CO₃²⁹⁺ as a zigzag: a lower bound from the local energy, built term by term

An electron moves around these fixed nuclei, with positions (x, y, z) in bohr:
  1: charge 6 at (0.351, 0.12, 0)
  2: charge 8 at (0.171, −0.043, 0)
  3: charge 8 at (−0.069, 0.077, 0)
  4: charge 8 at (−0.249, −0.086, 0)
E is the ground-state energy. In atomic units, without the constant repulsion between the nuclei, H = −∇²/2 + V, where V is the sum over the nuclei of −(charge)/(distance from the nucleus). Write Δ for ∇².
A variational calculation with many Gaussians gives E ≈ −114.9 (computed). The task is to prove a lower bound without a basis set.

Terms that are alike share a coefficient, and are written as sums:
  Σ is over all the nuclei
  Σ_A is over nucleus 1
  Σ_B is over nucleus 2
  Σ_C is over nucleus 3
  Σ_D is over nucleus 4
  Σ_K is over the pair (1, 2), 0.24 apart
  Σ_L is over the pair (2, 3), 0.27 apart
  Σ_M is over the pair (3, 4), 0.24 apart
Inside a sum, a is the electron's distance from the first nucleus and b from the second. So |∇a| = 1 and Δa = 2/a, and c = ∇a·∇b is the cosine of the angle between the directions to the two nuclei. Also r² = x² + y² + z².

The local energy of φ = exp(−S) is
  W = Hφ/φ = V + ΔS/2 − |∇S|²/2.
For any state ψ, integration by parts gives ⟨ψ|H − W|ψ⟩ = ∫|∇ψ − ψ∇φ/φ|²/2 ≥ 0, so E ≥ inf W (Barta's inequality). Here S must be finite inside the region. It may have cusps, but no kink across a surface, which would add a delta function to W. W is concave in the coefficients of S, so optimizing them is a convex problem with one constraint for each configuration, and only a few constraints are active. Adding a multiple of f to S changes W at the rate Δf/2 − ∇S·∇f. It can raise the best bound by at most its coefficient times the sum of these rates, weighted by the active constraints' Lagrange multipliers. Limits are for ε → 0⁺. Where W diverges, the constraint is that its leading coefficient is not negative, and the rates are those of that coefficient. The rates use the printed coefficients. Multipliers and optimized values are only computed. The multipliers add up to 1, apart from those where W diverges, and negligible ones are left out. “Proved” means that W ≥ the bound was verified for all configurations by interval arithmetic on boxes, with 1/r as a coordinate far away, and with each pole bounded through its coefficient. Proved bounds are rounded down, and the gaps and their percentages come from the bounds and E as printed.

Start with S = α Σ_A(a) + β Σ_B(a) + γ Σ_C(a) + δ Σ_D(a), a product of orbitals on all the nuclei. W's poles at the nuclei must not be negative, so α ≥ 6, β ≥ 8, γ ≥ 8 and δ ≥ 8. But far away all the ∇a are parallel, so |∇S|² tends to at least 900, and the best bound is only −450. S needs each cusp only near its own nucleus.

Each new term comes from a scan of simple ones, with additive constants sized from the variational calculation. Every candidate in turn is added, with all the coefficients roughly optimized, and one is picked by how close its bound comes to the computed E, with a penalty for a long formula. The other candidates shown are sampled afterwards, favouring those that gain, but leaving out any that beat it or nearly tie. Pairs of the candidates shown are tried too, though some may be skipped. A pair is kept only if it looks clearly better than those tried that include the term picked and have no tiny coefficient. The search also tries dropping a term that it added earlier, or changing any additive constant in it. These tries are reported only when they are adopted.

Round 1. About 370 candidates are tried for a term ηf, including these:
  f = ln(Σ(exp(−8a))), for which, with m for the sum, ∇m = Σ((−8 exp(−8a))∇a), Δm = Σ((64 − 16/a) exp(−8a)) and Δf = Δm/m − |∇m|²/m².
  f = Σ_K(b/(0.2 + a)), Δf = Σ_K(2/(b(0.2 + a)) − 2b/(a(0.2 + a)²) − 2c/(0.2 + a)² + 2b/(0.2 + a)³).
  f = Σ_C(ln(0.5 + a)), Δf = Σ_C(2/(a(0.5 + a)) − 1/(0.5 + a)²).
  f = Σ_D(1/(0.005 + a²)), Δf = Σ_D(8a²/(0.005 + a²)³ − 6/(0.005 + a²)²).
  f = 1/(0.05 + r²), Δf = 8r²/(0.05 + r²)³ − 6/(0.05 + r²)².
  f = Σ_L(1/(a + b)), Δf = Σ_L(−2/(a(a + b)²) − 2/(b(a + b)²) + 4(1 + c)/(a + b)³).
  f = 1/(0.02 + r²), Δf = 8r²/(0.02 + r²)³ − 6/(0.02 + r²)².
With all the coefficients optimized again:
  f | best η | bound
  ln(Σ(exp(−8a))) | −1.2 | −122
  Σ_K(b/(0.2 + a)) | −1.8 | −364
  Σ_C(ln(0.5 + a)) | 15 | −251
  Σ_D(1/(0.005 + a²)) | no gain (meaning under about 1% of what is left to gain)
  1/(0.05 + r²) | no gain
  Σ_L(1/(a + b)) | −0.41 | −272
  1/(0.02 + r²) | no gain
Keep ln(Σ(exp(−8a))), so that S = α Σ_A(a) + β Σ_B(a) + γ Σ_C(a) + δ Σ_D(a) + η ln(Σ(exp(−8a))).
With η = −1.21, δ = 0.8, γ = 1, β = 1 and α = 0.3, E ≥ −121.8 is proved, which leaves a gap of 6.9 to the computed E.
At the optimum, the active constraints are:
  (1) (−0.035, 0.017, 0.101), 0.12 from nucleus 3: multiplier 0.51
  (2) (−0.143, 0.113, 0), 0.082 from nucleus 3: multiplier 0.3
  (3) (0.234, −0.047, 0), 0.063 from nucleus 2: multiplier 0.19

Round 2. About 340 candidates are tried for a term ζf, including these:
  f = Σ_B(ln(0.02 + a²)), Δf = Σ_B(6/(0.02 + a²) − 4a²/(0.02 + a²)²).
  f = ln(0.2 Σ_A(exp(−6a)) + Σ_B(exp(−6a)) + Σ_C(exp(−6a)) + Σ_D(exp(−6a))).
  f = Σ_L(b/(0.5 + a)), Δf = Σ_L(2/(b(0.5 + a)) − 2b/(a(0.5 + a)²) − 2c/(0.5 + a)² + 2b/(0.5 + a)³).
  f = Σ_B(ln(0.005 + a²)), Δf = Σ_B(6/(0.005 + a²) − 4a²/(0.005 + a²)²).
  f = ln(0.03 Σ_A(exp(−4a)) + Σ_B(exp(−4a)) + Σ_C(exp(−4a)) + Σ_D(exp(−4a))).
With all the coefficients optimized again:
  f | rates at (1), (2), (3) | weighted sum | best ζ | bound
  Σ_B(ln(0.02 + a²)) | 4.1, −39, 64 | 2.6 | 0.070 | −121.5
  ln(0.2 Σ_A(exp(−6a)) + Σ_B(exp(−6a)) + Σ_C(exp(−6a)) + Σ_D(exp(−6a))) | 3.8, 0.40, −22 | −2.1 | −1.2 | −120.2
  Σ_L(b/(0.5 + a)) | 1.3, 2.4, −19 | −2.2 | −0.97 | −119.7
  Σ_B(ln(0.005 + a²)) | −0.75, −45, 110 | 7.0 | no gain
  ln(0.03 Σ_A(exp(−4a)) + Σ_B(exp(−4a)) + Σ_C(exp(−4a)) + Σ_D(exp(−4a))) | 0.28, 0.85, −8.9 | −1.3 | −1.3 | −120.7
Keep Σ_L(b/(0.5 + a)), so that S = α Σ_A(a) + β Σ_B(a) + γ Σ_C(a) + δ Σ_D(a) + η ln(Σ(exp(−8a))) + ζ Σ_L(b/(0.5 + a)).
With ζ = −1, η = −1.08, δ = 0.9, γ = 2.9, β = 1.1 and α = 0.34, E ≥ −119.9 is proved, which leaves a gap of 5.0.
At the optimum, the active constraints are:
  (1) (−0.016, 0.01, 0.075), 0.11 from nucleus 3: multiplier 0.37
  (2) (0.26, −0.09, 0), 0.10 from nucleus 2: multiplier 0.22
  (3) (−0.14, 0.12, 0), 0.083 from nucleus 3: multiplier 0.2
  (4) (0.06, 0.07, 0), 0.13 from nucleus 3: multiplier 0.14
  (5) (−0.295, −0.103, 0), 0.049 from nucleus 4: multiplier 0.07

Round 3. About 330 candidates are tried for a term κf, including these:
  f = x/(0.02 + r²), Δf = 8r²x/(0.02 + r²)³ − 10x/(0.02 + r²)².
  f = Σ_K(1/(a + b)), Δf = Σ_K(−2/(a(a + b)²) − 2/(b(a + b)²) + 4(1 + c)/(a + b)³).
  f = Σ_K((a − b)⁴), Δf = Σ_K(8(a − b)³/a − 8(a − b)³/b + 24(1 − c)(a − b)²).
  f = ln(Σ(exp(−15a))), for which, with m for the sum, ∇m = Σ((−15 exp(−15a))∇a), Δm = Σ((225 − 30/a) exp(−15a)) and Δf = Δm/m − |∇m|²/m².
  f = (x³ − 3xy²)/(0.05 + r²)², Δf = −36x³/(0.05 + r²)³ + 108xy²/(0.05 + r²)³ + 24r²x³/(0.05 + r²)⁴ − 72r²xy²/(0.05 + r²)⁴.
  f = Σ_M((a − b)³), Δf = Σ_M(−6a²/b + 30a + 6b²/a − 30b − 12ac + 12bc).
With all the coefficients optimized again:
  f | rates at (1), (2), (3), (4), (5) | weighted sum | best κ | bound
  x/(0.02 + r²) | 40, 20, 74, −300, −35 | −10 | no gain
  Σ_K(1/(a + b)) | 1.3, 53, 24, −22, 19 | 15 | 0.0082 | −119.6
  Σ_K((a − b)⁴) | 0.0075, 0.20, 0.045, 0.10, −0.032 | 0.068 | 8.6 | −119.4
  ln(Σ(exp(−15a))) | 7.0, 34, −6.6, 15, −100 | 3.9 | no gain
  (x³ − 3xy²)/(0.05 + r²)² | 0.44, −35, −120, 77, 53 | −17 | no gain
  Σ_M((a − b)³) | −0.48, −0.16, −0.82, 0.72, −2.8 | −0.47 | −2.4 | −119.1
Keep Σ_M((a − b)³), so that S = α Σ_A(a) + β Σ_B(a) + γ Σ_C(a) + δ Σ_D(a) + η ln(Σ(exp(−8a))) + ζ Σ_L(b/(0.5 + a)) + κ Σ_M((a − b)³).
With κ = −2.4, ζ = −0.9, η = −1.08, δ = 0.6, γ = 3, β = 1 and α = 0.55, E ≥ −119.2 is proved, which leaves a gap of 4.3.
At the optimum, the active constraints are:
  (1) (0.251, −0.104, 0), 0.10 from nucleus 2: multiplier 0.25
  (2) (0.054, 0.075, 0), 0.12 from nucleus 3: multiplier 0.24
  (3) (−0.04, −0.05, 0.03), 0.13 from nucleus 3: multiplier 0.22
  (4) (−0.18, 0.1, 0), 0.11 from nucleus 3: multiplier 0.16
  (5) (−0.31, −0.09, 0), 0.061 from nucleus 4: multiplier 0.07
  (6) (−0.05, 0.12, 0), 0.047 from nucleus 3: multiplier 0.06

Round 4. About 320 candidates are tried for a term νf, including these:
  f = ln(0.2 Σ_A(exp(−6a)) + Σ_B(exp(−6a)) + Σ_C(exp(−6a)) + Σ_D(exp(−6a))).
  f = ln(Σ_A(exp(−15a)) + Σ_B(exp(−15a)) + 0.5 Σ_C(exp(−15a)) + Σ_D(exp(−15a))).
  f = Σ_D(√(0.005 + a²)), Δf = Σ_D(3/√(0.005 + a²) − a²/((0.005 + a²)√(0.005 + a²))).
  f = ln(Σ_A(exp(−15a)) + Σ_B(exp(−15a)) + 30 Σ_C(exp(−15a)) + Σ_D(exp(−15a))).
  f = Σ_M((a − b)²/(a + b)²), Δf = Σ_M(4(a − b)/(a(a + b)²) − 4(a − b)/(b(a + b)²) + 4(1 − c)/(a + b)² − 4(a − b)²/(a(a + b)³) − 4(a − b)²/(b(a + b)³) + 12(1 + c)(a − b)²/(a + b)⁴).
  f = Σ_C(√(0.005 + a²)), Δf = Σ_C(3/√(0.005 + a²) − a²/((0.005 + a²)√(0.005 + a²))).
One more from the sample is left out, because its weighted sum of rates is unreliable.
With all the coefficients optimized again:
  f | rates at (1), (2), (3), (4), (5), (6) | weighted sum | best ν | bound
  ln(0.2 Σ_A(exp(−6a)) + Σ_B(exp(−6a)) + Σ_C(exp(−6a)) + Σ_D(exp(−6a))) | 17, −14, −5.8, 8.7, −2.2, −36 | −1.3 | −0.85 | −118.3
  ln(Σ_A(exp(−15a)) + Σ_B(exp(−15a)) + 0.5 Σ_C(exp(−15a)) + Σ_D(exp(−15a))) | 33, 19, 40, 48, −51, −140 | 17 | 0.055 | −118.7
  Σ_D(√(0.005 + a²)) | −6.2, −0.72, 5.5, 3.1, 5.4, −4.6 | 0.085 | no gain
  ln(Σ_A(exp(−15a)) + Σ_B(exp(−15a)) + 30 Σ_C(exp(−15a)) + Σ_D(exp(−15a))) | 64, −79, −24, 5.7, 40, −170 | −15 | −0.032 | −118.6
  Σ_M((a − b)²/(a + b)²) | 2.1, −5.4, 21, 32, 7.5, −37 | 7.3 | no gain
  Σ_C(√(0.005 + a²)) | −7.95, 5.89, 2.37, 0.840, −8.02, 10.5 | 0.15 | no gain
Keep ln(0.2 Σ_A(exp(−6a)) + Σ_B(exp(−6a)) + Σ_C(exp(−6a)) + Σ_D(exp(−6a))), so that S = α Σ_A(a) + β Σ_B(a) + γ Σ_C(a) + δ Σ_D(a) + η ln(Σ(exp(−8a))) + ζ Σ_L(b/(0.5 + a)) + κ Σ_M((a − b)³) + ν ln(0.2 Σ_A(exp(−6a)) + Σ_B(exp(−6a)) + Σ_C(exp(−6a)) + Σ_D(exp(−6a))).
With ν = −0.9, κ = −2, ζ = −0.7, η = −0.52, δ = 0.3, γ = 2.46, β = 0.59 and α = 0.6, E ≥ −118.5 is proved, which leaves a gap of 3.6.
At the optimum, the active constraints are:
  (1) (−0.052, −0.032, 0.065), 0.13 from nucleus 3: multiplier 0.54
  (2) (0.25, −0.13, 0), 0.12 from nucleus 2: multiplier 0.22
  (3) (−0.053, 0.127, 0), 0.052 from nucleus 3: multiplier 0.18
  (4) (−0.306, −0.095, 0), 0.058 from nucleus 4: multiplier 0.04
  (5) (0.397, 0.135, 0), 0.048 from nucleus 1: multiplier 0.02

Round 5. About 310 candidates are tried for a term τf, including these:
  f = √(0.05 + r²), Δf = 3/√(0.05 + r²) − r²/((0.05 + r²)√(0.05 + r²)).
  f = √(1/200 + r²), Δf = 3/√(1/200 + r²) − r²/((1/200 + r²)√(1/200 + r²)).
  f = Σ_L((a − b)²/(a + b)²), Δf = Σ_L(4(a − b)/(a(a + b)²) − 4(a − b)/(b(a + b)²) + 4(1 − c)/(a + b)² − 4(a − b)²/(a(a + b)³) − 4(a − b)²/(b(a + b)³) + 12(1 + c)(a − b)²/(a + b)⁴).
  f = ln(Σ(1/(0.3 + a))), for which, with m for the sum, ∇m = Σ((−1/(0.3 + a)²)∇a), Δm = Σ(2/(0.3 + a)³ − 2/(a(0.3 + a)²)) and Δf = Δm/m − |∇m|²/m².
  f = Σ_D(√(0.005 + a²)).
  f = 1/Σ(1/(0.1 + a)), for which, with m for the sum, ∇m = Σ((−1/(0.1 + a)²)∇a), Δm = Σ(2/(0.1 + a)³ − 2/(a(0.1 + a)²)) and Δf = 2|∇m|²/m³ − Δm/m².
With all the coefficients optimized again:
  f | rates at (1), (2), (3), (4), (5) | weighted sum | best τ | bound
  √(0.05 + r²) | 4.0, −5.2, 0.54, −7.5, −9.0 | 0.63 | 3.8 | −117.2
  √(1/200 + r²) | 6.3, −7.0, −0.76, −9.3, −10 | 1.2 | 0.81 | −118.0
  Σ_L((a − b)²/(a + b)²) | 20, 15, −19, 3.2, 3.7 | 11 | 0.015 | −118.2
  ln(Σ(1/(0.3 + a))) | −1.2, 10, −4.5, 5.0, 1.3 | 0.97 | 0.50 | −118.0
  Σ_D(√(0.005 + a²)) | 4.5, −6.3, −4.6, 6.2, −11 | 0.24 | no gain
  1/Σ(1/(0.1 + a)) | −0.082, −1.5, 1.2, 0.14, 1.1 | −0.13 | −1.1 | −118.2
Keep √(0.05 + r²), so that S = α Σ_A(a) + β Σ_B(a) + γ Σ_C(a) + δ Σ_D(a) + η ln(Σ(exp(−8a))) + ζ Σ_L(b/(0.5 + a)) + κ Σ_M((a − b)³) + ν ln(0.2 Σ_A(exp(−6a)) + Σ_B(exp(−6a)) + Σ_C(exp(−6a)) + Σ_D(exp(−6a))) + τ√(0.05 + r²).
With τ = 4, ν = −1.8, κ = −2, ζ = −0.1, η = −0.275, δ = −1.15, γ = −0.67, β = −1.9 and α = 0.33, E ≥ −117.3 is proved, which leaves a gap of 2.4.
At the optimum, the active constraints are:
  (1) (−0.05, −0.03, 0.15), 0.19 from nucleus 3: multiplier 0.31
  (2) (−0.08, −0.02, 0), 0.098 from nucleus 3: multiplier 0.31
  (3) (0.25, −0.13, 0), 0.12 from nucleus 2: multiplier 0.26
  (4) (0.16, 0.06, 0), 0.10 from nucleus 2: multiplier 0.09
  (5) (0.41, 0.13, 0), 0.060 from nucleus 1: multiplier 0.03
  (6) (ε − 0.069, 0.077, 0), on nucleus 3: εW → γ − 6.18η + 1.3ζ + 0.177κ − 4.14ν − 8 (to three digits), multiplier 1.9

Round 6. The term Σ_L(b/(0.5 + a)) now adds little, as the others alone can reach −117.23.
Drop it, so that S = α Σ_A(a) + β Σ_B(a) + γ Σ_C(a) + δ Σ_D(a) + η ln(Σ(exp(−8a))) + κ Σ_M((a − b)³) + ν ln(0.2 Σ_A(exp(−6a)) + Σ_B(exp(−6a)) + Σ_C(exp(−6a)) + Σ_D(exp(−6a))) + τ√(0.05 + r²).
With τ = 4, ν = −1.85, κ = −2, η = −0.25, δ = −1.18, γ = −0.85, β = −1.9 and α = 0.33, E ≥ −117.4 is proved, which leaves a gap of 2.5.
At the optimum, the active constraints are:
  (1) (−0.054, −0.024, 0.152), 0.18 from nucleus 3: multiplier 0.58
  (2) (−0.1, 0, 0), 0.083 from nucleus 3: multiplier 0.17
  (3) (0.222, −0.102, 0), 0.078 from nucleus 2: multiplier 0.13
  (4) (0.18, 0.05, 0), 0.093 from nucleus 2: multiplier 0.09
  (5) (0.4, 0.12, 0), 0.049 from nucleus 1: multiplier 0.03
  (6) (ε − 0.069, 0.077, 0), on nucleus 3: εW → γ − 6.18η + 0.177κ − 4.14ν − 8 (to three digits), multiplier 1.9

Round 7. About 310 candidates are tried for a term ζf, including these:
  f = xy/(0.02 + r²)², Δf = 24r²xy/(0.02 + r²)⁴ − 28xy/(0.02 + r²)³.
  f = xy/(0.05 + r²)², Δf = 24r²xy/(0.05 + r²)⁴ − 28xy/(0.05 + r²)³.
  f = Σ_L(a/(0.5 + b)), Δf = Σ_L(2/(a(0.5 + b)) − 2a/(b(0.5 + b)²) − 2c/(0.5 + b)² + 2a/(0.5 + b)³).
  f = ln(Σ_A(exp(−10a)) + Σ_B(exp(−10a)) + 0.03 Σ_C(exp(−10a)) + Σ_D(exp(−10a))).
  f = ln(Σ_A(exp(−10a)) + Σ_B(exp(−10a)) + Σ_C(exp(−10a)) + 0.1 Σ_D(exp(−10a))).
With all the coefficients optimized again:
  f | rates at (1), (2), (3), (4), (5), (6) | weighted sum | best ζ | bound
  xy/(0.02 + r²)² | −84, −470, 190, −560, 47, 0 | −150 | −0.00052 | −117.20
  xy/(0.05 + r²)² | −36, −120, 170, −250, 17, 0 | −41 | −0.0016 | −117.20
  Σ_L(a/(0.5 + b)) | 0.23, −1.3, 1.4, 6.1, −5.9, −1.1 | −1.6 | −0.34 | −116.93
  ln(Σ_A(exp(−10a)) + Σ_B(exp(−10a)) + 0.03 Σ_C(exp(−10a)) + Σ_D(exp(−10a))) | 43, −34, −2.5, −30, −65, −1.5 | 11 | 0.022 | −117.08
  ln(Σ_A(exp(−10a)) + Σ_B(exp(−10a)) + Σ_C(exp(−10a)) + 0.1 Σ_D(exp(−10a))) | 41, −52, 1.2, −20, −63, −9.2 | −6.1 | −0.22 | −116.36
Keep ln(Σ_A(exp(−10a)) + Σ_B(exp(−10a)) + Σ_C(exp(−10a)) + 0.1 Σ_D(exp(−10a))), so that S = α Σ_A(a) + β Σ_B(a) + γ Σ_C(a) + δ Σ_D(a) + η ln(Σ(exp(−8a))) + κ Σ_M((a − b)³) + ν ln(0.2 Σ_A(exp(−6a)) + Σ_B(exp(−6a)) + Σ_C(exp(−6a)) + Σ_D(exp(−6a))) + τ√(0.05 + r²) + ζ ln(Σ_A(exp(−10a)) + Σ_B(exp(−10a)) + Σ_C(exp(−10a)) + 0.1 Σ_D(exp(−10a))).
With ζ = −0.22, τ = 4, ν = −1.84, κ = −0.9, η = 0.067, δ = −0.9, γ = −1.06, β = −1.81 and α = 0.55, E ≥ −116.4 is proved, which leaves a gap of 1.5.

In all, S = 0.55 Σ_A(a) − 1.81 Σ_B(a) − 1.06 Σ_C(a) − 0.9 Σ_D(a) + 0.067 ln(Σ(exp(−8a))) − 0.9 Σ_M((a − b)³) − 1.84 ln(0.2 Σ_A(exp(−6a)) + Σ_B(exp(−6a)) + Σ_C(exp(−6a)) + Σ_D(exp(−6a))) + 4√(0.05 + r²) − 0.22 ln(Σ_A(exp(−10a)) + Σ_B(exp(−10a)) + Σ_C(exp(−10a)) + 0.1 Σ_D(exp(−10a)))
gives E ≥ −116.4. The gap is 1.3% of the binding energy, −E.